Moment hierarchy for the transverse-field Ising antiferromagnet on the bilayer triangular lattice, J = (1, 1), h = 2

Spins 1/2 with Pauli matrices X, Y, Z sit on the infinite bilayer triangular lattice. Its 2D cell has two sites (A1, A2), and A1(1,0) is A1 shifted by (1,0) cells. Each cell's seven bonds form two symmetry classes:
class 1, J₁ = 1: A1–A1(1,0), A1–A1(0,1), A1–A1(1,−1), A2–A2(1,0), A2–A2(0,1), A2–A2(1,−1) (in a layer, making separate nets)
class 2, J₂ = 1: A1–A2 (rungs, making dimers)
H = Σ J ZᵢZⱼ − h Σ Xᵢ counts each bond once, with h = 2. Bound the ground-state energy per site, e.

Bounds and proved ranges are rounded outwards (lower ends down, upper ends up). Gaps and percentages come from the printed numbers.

Let z₁, z₂ be the means of ⟨ZZ⟩ over each class and x that of ⟨X⟩ over the sites. Then e = 3z₁ + 0.5 z₂ − 2x. Squares give a first bound. Products are symmetrized, so that anticommuting strings cancel, and a string outside H is bounded by ±1.
Call A1 site 0 and A1(1,0), A1(−1,0), A1(0,1), A1(0,−1), A1(1,−1), A1(−1,1), A2 sites 1 to 7, with T₁ = Z₀Z₁+Z₀Z₂+Z₀Z₃+Z₀Z₄+Z₀Z₅+Z₀Z₆, T₂ = Z₀Z₇ and T₃ = X₀. For V = −1.52 − 0.21 T₁ − 0.26 T₂ + T₃,
  0 ≤ V² = 2.3104 + 0.6384 T₁ + 0.7904 T₂ − 3.04 T₃ + 0.0441 T₁² + 0.1092 T₁T₂ − 0.42 T₁T₃ + 0.0676 T₂² − 0.52 T₂T₃ + T₃².
On average T₁ = 6z₁, T₂ = z₂, T₃ = x, T₁² ≤ 24 + 12z₁, T₁T₂ ≤ 6, T₁T₃ = 0, T₂² = 1, T₂T₃ = 0 and T₃² = 1, so 4.3596 z₁ + 0.7904 z₂ − 3.04 x ≥ −5.0916.
Multiplying by 25/38 gives e ≥ −3.34974 + R, with the remainder R = 0.13185 z₁ − 0.02 z₂ (rounded away from zero). Since z₁ ≥ −1 and z₂ ≤ 1, R ≥ −0.15185. So e ≥ −3.5016.

Any state bounds e from above. These repeat a unit along the given cell vectors, perhaps with commuting or disjoint gates on top, so that interval arithmetic can evaluate them on the infinite lattice.
optimized unit | repeated by | e ≤
six unentangled spins | (1,1) (1,−2) | −2.3333
six spins with 21 commuting gates exp(−iθSᶻSᶻ), one a bond, in local axes | (1,1) (1,−2) | −2.4045
one 16-site and one 2-site cluster | (3,0) (0,3) | −2.3879
one 12-site cluster joined by three 4-site gates | (3,−3) (1,1) | −2.4087

The matrix ⟨P†Q⟩ over any list of operators is positive semidefinite in every state. A ground state averaged over symmetries keeps its energy, so entries can be equated under translations and 24 point operations, and many vanish or coincide by spin symmetries and time reversal. Optimizing over the remaining entries, or moments, is a semidefinite program, whose dual certificate is verified in interval arithmetic. The list is centred on A1, with 1 included, and reach is the sum of an operator's sites' distances from the centre, in bonds. For example, with A1, A1(1,0), A2, A1(−1,0) as sites 0 to 3, the matrix's real part includes
P \ Q | Z₀ | Z₁ | Z₂ | Z₃ | iY₀
Z₀ | 1 | z₁ | z₂ | z₁ | x
Z₁ | z₁ | 1 | ⟨Z₁Z₂⟩ | ⟨Z₁Z₃⟩ | 0
Z₂ | z₂ | ⟨Z₁Z₂⟩ | 1 | ⟨Z₁Z₂⟩ | 0
Z₃ | z₁ | ⟨Z₁Z₃⟩ | ⟨Z₁Z₂⟩ | 1 | 0
iY₀ | x | 0 | 0 | 0 | 1

rung | operators added (how many) | moments | e ≥ | relative gap to −2.4087 | uncertified z₁, z₂, x | seconds
1 | X, Y, Z to reach 1 (24); H's own bond strings to reach 1 (7) | 21 | −2.6706 | 11% | −0.35, −0.68, 0.64 | <0.1
2 | X, Y, Z to reach 2 (78); H's own bond strings to reach 2 (13) | 65 | −2.5827 | 7.2% | −0.33, −0.65, 0.63 | <0.1
3 | other Pauli strings on bonds to reach 2 (104) | 218 | −2.4912 | 3.4% | −0.27, −0.55, 0.71 | 0.3
4 | products of spins two steps apart to reach 2 (297) | 931 | −2.4662 | 2.4% | −0.25, −0.52, 0.72 | 2
5 | X, Y, Z to reach 4 (294); H's own bond strings to reach 4 (61); other Pauli strings on bonds to reach 3 (344) | 3016 | −2.4484 | 1.6% | −0.25, −0.52, 0.72 | 27

Starting from rung 4's −2.4662, each group of operators is either dropped or extended by one shell, and the extensions' gains were used to choose rung 5:
operators | e ≥ if dropped | next reach (how many) | moments | e ≥ if extended
X, Y, Z | −2.4794 | 3 (168) | 1284 | −2.4577
H's own bond strings | −2.4984 | 3 (43) | 1082 | −2.4646
other Pauli strings on bonds | −2.4973 | 3 (344) | 1886 | −2.4593
products of spins two steps apart | −2.4912 | 3 (621) | 2231 | −2.4605
Dropping H's own bond strings costs most, 0.0322 or 56% of that rung's gap. Of the extensions that were run, that of X, Y, Z gains most, 0.0085 or 15% of that rung's gap.

Rung 5 raises the −3.5016 worked out above to −2.4484, with a separate certificate that isn't printed. So −2.4484 ≤ e ≤ −2.4087, which is 0.0754 to 0.1151 below the unentangled state's −2.3333. Diagonalizing 16 sites with periods (3,−2) (1,2) gives an uncertified −2.3160, which the upper bound rules out for the infinite lattice. Minimizing and maximizing a mean under rung 4 and e ≤ −2.4087 bounds it too.
symmetry-averaged mean | rung 5, uncertified | best trial state | proved range
z₁ | −0.252 | −0.246 | −0.308 to −0.168
z₂ | −0.523 | −0.518 | −0.714 to −0.257
x | 0.715 | 0.706 | 0.576 to 0.867
ZZ on A1–A2(1,0) (2 steps) | 0.222 | not run | 0.100 to 0.298
ZZ on A1–A1(1,1) (2 steps) | 0.395 | not run | 0.099 to 0.612
ZZ on A1–A2(1,1) (3 steps) | −0.393 | not run | −0.620 to −0.064
ZZ on A1–A2(2,0) (3 steps) | 0.174 | not run | not run
ZZ on A1–A2(2,1) (4 steps) | 0.196 | not run | not run

At other values of h, rung 4 and a state with commuting gates, its repeating unit and angles chosen afresh for each row, give these bounds, beside the rung's uncertified means:
h | e ≥ | e ≤ | relative gap | z₁ | z₂ | x | ZZ on A1–A2(1,0)
0.5 | −1.6110 | −1.5928 | 1.1% | −0.33 | −0.87 | 0.38 | 0.33
1 | −1.8390 | −1.8022 | 2.0% | −0.32 | −0.74 | 0.52 | 0.30
1.5 | −2.1276 | −2.0767 | 2.5% | −0.29 | −0.63 | 0.63 | 0.27
2.5 | −2.8511 | −2.7839 | 2.4% | −0.21 | −0.40 | 0.81 | 0.16
3 | −3.2768 | −3.2178 | 1.8% | −0.16 | −0.29 | 0.88 | 0.11
4 | −4.1997 | −4.1748 | 0.60% | −0.11 | −0.17 | 0.95 | 0.05